Building the Kantorovich potential of three electrons on 12 sites of a simple cubic lattice

A finite lattice model has three electrons, at most one per site. The sites are A (1,1,0), B (0,0,1), C (1,0,1), D (2,0,1), E (1,1,1), F (2,1,1), G (0,0,2), H (1,0,2), J (2,0,2), K (1,1,2), L (1,0,3), M (1,1,3). The Coulomb pair energy 120/r is rounded to w = 120, 85, 69, 60, 54, 49, 40, 38 at squared distances r² = 1, 2, 3, 4, 5, 6, 9, 10. The mean occupations are ρ = A 0.1, B 0.2, C 0.3, D 0.2, E 0.2, F 0.2, G 0.3, H 0.5, J 0.3, K 0.3, L 0.2, M 0.2. A plan is a mixture of configurations (lists of occupied sites) with these means, and V is the least mean repulsion of any plan. No quantum state with these occupations has less.

The pair energies are
   B   C   D   E   F   G   H   J   K   L   M
A 69  85  69 120  85  49  54  49  60  38  40
B    120  60  85  54 120  85  54  69  54  49
C        120 120  85  85 120  85  85  60  54
D             85 120  54  85 120  69  54  49
E                120  69  85  69 120  54  60
F                     49  69  85  85  49  54
G                        120  60  85  85  69
H                            120 120 120  85
J                                 85  85  69
K                                     85 120
L                                        120

Given any potential u on the sites, call a configuration's repulsion minus its sum of u its net energy. If c is the lowest of the 220 net energies, averaging gives V ≥ c + Σ u_i ρ_i. Start from u = 0. The lowest configurations are BFL, BFM, so V ≥ c = 54 + 54 + 49 = 157.

If every lowest configuration has at most k electrons in a set S, but ρ(S) > k, raising u on S by δ gains δ(ρ(S) − k), until a fuller configuration ties. Each step scans many sets for an S with a large gain. It lists the configurations that are lowest, then one that ties with them soonest and its present net energy.
1. S = CDEFHJK has ρ = 2 but gets 1 from BFL, BFM. BFJ has 2 there, at 193, so δ = 36. Now u = (0, 0, 36, 36, 36, 36, 0, 36, 36, 36, 0, 0), c = 121, V ≥ 193.
2. S = CEHK has ρ = 1.3 but gets at most 1 from BFJ, BFL, BFM, CFM, DEL. CFK has 2 there, at 255 − 36 − 36 − 36 = 147, so δ = 26. Now u = (0, 0, 62, 36, 62, 36, 0, 62, 36, 62, 0, 0), c = 95, V ≥ 200.8.
3. S = GHKLM has ρ = 1.5 but gets 1 from CFK, CFM, CJK, DEH, DEL. CKL has 2 there, at 230 − 62 − 62 = 106, so δ = 11. Now u = (0, 0, 62, 36, 62, 36, 11, 73, 36, 73, 11, 11), c = 84, V ≥ 206.3.
4. S = BCGH has ρ = 1.3 but gets at most 1 from CFK, CFM, CJK, CKL, DEH, DEL, EHM. BFH has 2 there, at 208 − 36 − 73 = 99, so δ = 15. Now u = (0, 15, 77, 36, 62, 36, 26, 88, 36, 73, 11, 11), c = 69, V ≥ 210.8.
5. S = ABCDGHJLM has ρ = 2.3 but gets at most 2 from BFH, CFK, CFM, CJK, CKL, DEH, EHM. AHM has 3 there, at 179 − 88 − 11 = 80, so δ = 11. Now u = (11, 26, 88, 47, 62, 36, 37, 99, 47, 73, 22, 22), c = 47, V ≥ 214.1.
6. S = BDGJLM has ρ = 1.4 but gets 1 from AHM, BFH, CFM, CJK, CKL, DEH, EHM. CJM has 2 there, at 208 − 88 − 47 − 22 = 51, so δ = 4. Now u = (11, 30, 88, 51, 62, 36, 41, 99, 51, 73, 26, 26), c = 43, V ≥ 215.7.
7. S = ABCDGHJL has ρ = 2.1 but gets at most 2 from AHM, BFH, CFM, CJK, CJM, CKL, DEH, DGK, DHM, EHM. ADH has 3 there, at 208 − 11 − 51 − 99 = 47, so δ = 4. Now u = (15, 34, 92, 55, 62, 36, 45, 103, 55, 73, 30, 26), c = 35, V ≥ 216.1.
8. S = CGH has ρ = 1.1 but gets 1 from ADH, AHM, BFH, CJK, CJM, CKL, DEH, DGK, DHM. CGJ has 2 there, at 230 − 92 − 45 − 55 = 38, so δ = 3. Now u = (15, 34, 95, 55, 62, 36, 48, 106, 55, 73, 30, 26), c = 32, V ≥ 216.4.
9. S = BEGHJKLM has ρ = 2.2 but gets at most 2 from ADH, AHM, BFH, CGJ, CHM, CJK, CJM, CKL, DEH, DGK, DHM. EGJ has 3 there, at 198 − 62 − 48 − 55 = 33, so δ = 1. Now u = (15, 35, 95, 55, 63, 36, 49, 107, 56, 74, 31, 27), c = 30, V ≥ 216.6.

No set is short now, yet the lowest configurations still can't be mixed into ρ. Maximizing over all potentials at once, a linear program, gives u = (2, 38, 82, 42, 50, 20, 67, 140, 71, 82, 56, 27), c = 10 and V ≥ 217.4. Its lowest configurations do yield a plan, which attains that bound:
probability | configuration | repulsion | sum of u
0.2 | BFH | 54 + 85 + 69 = 208 | 198
0.2 | CKL | 85 + 60 + 85 = 230 | 220
0.2 | DHM | 85 + 49 + 85 = 219 | 209
0.2 | EGJ | 69 + 69 + 60 = 198 | 188
0.1 | AHK | 54 + 60 + 120 = 234 | 224
0.1 | CGJ | 85 + 85 + 60 = 230 | 220
Hence V = 0.2·208 + 0.2·230 + 0.2·219 + 0.2·198 + 0.1·234 + 0.1·230 = 217.4, which is 134.34 below the mean field, Σ_{i<j} w_ij ρ_i ρ_j = 351.74. Relative to that 134.34, the gap was 45% initially, 12% after step 2, 2.5% after step 5, 0.97% after step 7 and 0.60% after step 9.

Since c doesn't depend on ρ, the same u is a tangent bound for every other density:
charge moved | tangent bound | exact | an optimal plan
0.1 from M to D | 217.4 + 0.1·15 = 218.9 | 220.3 | 0.2 BFH + 0.2 CKL + 0.2 EGJ + 0.1 ADH + 0.1 CGJ + 0.1 DHK + 0.1 DHM
0.2 from C to E | 217.4 − 0.2·32 = 211 | 213.1 | 0.3 EGJ + 0.2 BFH + 0.1 AHK + 0.1 CKL + 0.1 DHM + 0.1 DKL + 0.1 EHM
0.2 from J to H | 217.4 + 0.2·69 = 231.2 | 231.5 | 0.2 BFH + 0.2 CKL + 0.2 DGH + 0.1 AHK + 0.1 CHM + 0.1 EGJ + 0.1 EHM
0.5 from H to E | 217.4 − 0.5·90 = 172.4 | 209.4 | 0.3 EGJ + 0.2 BFK + 0.2 CEM + 0.2 DEL + 0.1 ACK